A moment hierarchy for spins 1 on a hexacapped hexagonal bipyramid

All 14 sites have spin s = 1. H = Σ J Sᵢ·Sⱼ over 36 bonds:
J = 4 on 1–7, 1–12, 2–7, 2–8, 3–8, 3–9, 4–9, 4–10, 5–10, 5–11, 6–11, 6–12
J = 1 on 1–13, 1–14, 2–13, 2–14, 3–13, 3–14, 4–13, 4–14, 5–13, 5–14, 6–13, 6–14, 7–13, 8–14, 9–13, 10–14, 11–13, 12–14
J = −1 on 1–2, 1–6, 2–3, 3–4, 4–5, 5–6
It has 4,782,969 states and 12 site symmetries. Enclose its ground-state energy E₀.

Bounds are rounded outwards (lower ones down, upper ones up). Gaps and percentages come from the printed bounds.

Luttinger–Tisza. As a matrix, J + diag(μ) ⪰ 0 for μ = 12 on {1…6}, 7 on {7…12} and 3 on {13,14}. Then H + ½Σ μSᵢ² is a sum of squares, and E₀ ≥ −½Σ μ s(s+1) = −½(6×12×2 + 6×7×2 + 2×3×2) ≥ −120.000. With s² instead, unentangled states have ⟨H⟩ ≥ −60.000.

Or split H into solvable pieces and their symmetry images, and add up the minima. S(A) sums the spins on the sites A:
  0.5 S(1,2,7,13)² ≥ 0 [6 images]
  3 S₁·S(7,12) ≥ −3×1×(2 + 1) = −9; likewise S₂·S(7,8), S₃·S(8,9), S₄·S(9,10), S₅·S(10,11) and S₆·S(11,12)
  −2 S₁·S₂ ≥ −2×1×1 = −2; likewise S₁·S₆, S₂·S₃, S₃·S₄, S₄·S₅ and S₅·S₆
Pairs in several pieces get their full J: 1 − 2 = −1 on 1–2; 3 + 1 = 4 on 1–7 (and pairs equivalent by symmetry). Subtract the squares' s(s+1) terms, 12×2 = 24. So E₀ ≥ −6×9 − 6×2 − 24 = −90. Luttinger–Tisza's optimum would make 3 S₁·S(7,12) ≈ −12.0, below its minimum.

Matrix-product states of spin 2 keeping 10, 30, 100 and 300 multiplets (5 s) certify E₀ ≤ −76.530, −76.726, −76.734 and −76.734. From below, minimize ⟨H⟩ over moments that obey ⟨O†O⟩ ≥ 0 for O in a growing span of operators, and two commutator conditions that any ground state meets. Quadratics are Sᵢ·Sⱼ, Sᵢ×Sⱼ and the symmetric traceless tensors SᵢᵃSⱼᵇ (also with i = j). Gaps are relative to the best trial energy, −76.734:
  the identity and the 14 spins, which is Luttinger–Tisza with the best μ (13 moments, <0.1 s): E₀ ≥ −120.000, gap 56%
  + quadratics on the 36 bonds (193 moments, 0.1 s): E₀ ≥ −78.779, gap 2.7%
  + quadratics on 88 pairs within distance 2 (412 moments, 0.7 s): E₀ ≥ −77.540, gap 1.1%
  + quadratics on all 91 pairs (412 moments, 0.7 s): E₀ ≥ −77.509, gap 1.0%
  + ⟨[H, Sᵢ·Sⱼ×Sₖ]⟩ = 0 (412 moments, 0.7 s): E₀ ≥ −77.435, gap 0.91%
  + ⟨[O†, [H, O]]⟩ ≥ 0 (412 moments, 3 s): E₀ ≥ −77.305, gap 0.74%
So −5.5218 ≤ E₀/14 ≤ −5.4810. Entanglement gains at least −60 + 76.734 = 16.734, and the enclosure's width, 0.571, is 3.4% of that.

The quadratics gain 42.491 in reaching −77.509. That bound falls to −79.944 (6% of the gain lost) without Sᵢ·Sⱼ, falls to −92.571 (35% of the gain lost) without Sᵢ×Sⱼ and falls to −77.534 (under 1% of the gain lost) without the tensors.

Uncertified mean ⟨Sᵢ·Sⱼ⟩ in the last relaxation (trial state in brackets), for 60 of the 91 pairs:
  distance 1: 0.861 (0.864) on 6 pairs like 1–2, −1.379 (−1.363) on 12 pairs like 1–7, −0.918 (−0.942) on 12 pairs like 1–13, 0.842 (0.865) on 6 pairs like 7–13
  distance 2: 0.672 (0.694) on 6 pairs like 1–3, 0.626 (0.653) on 3 pairs like 1–4, −0.759 (−0.778) on 12 pairs like 1–8
  distance 3: 0.623 (0.653) on 3 pairs like 7–10
The pieces' gap of 17% arises as the trial state's unrounded correlations give 0.5 S(1,2,7,13)² ≈ 1.1 against 0, 3 S₁·S(7,12) ≈ −8.18 against −9 and −2 S₁·S₂ ≈ −1.73 against −2.

With ⟨H⟩ at most the trial energy, quadratics and commutators certify that in any ground state ⟨Sᵢ·Sⱼ⟩, averaged over the 6 pairs like 7–13, is in [0.538, 0.904], out of [−2, 1]. Likewise 4 ≤ S(S+1) ≤ 7.1, so the total spin is 2.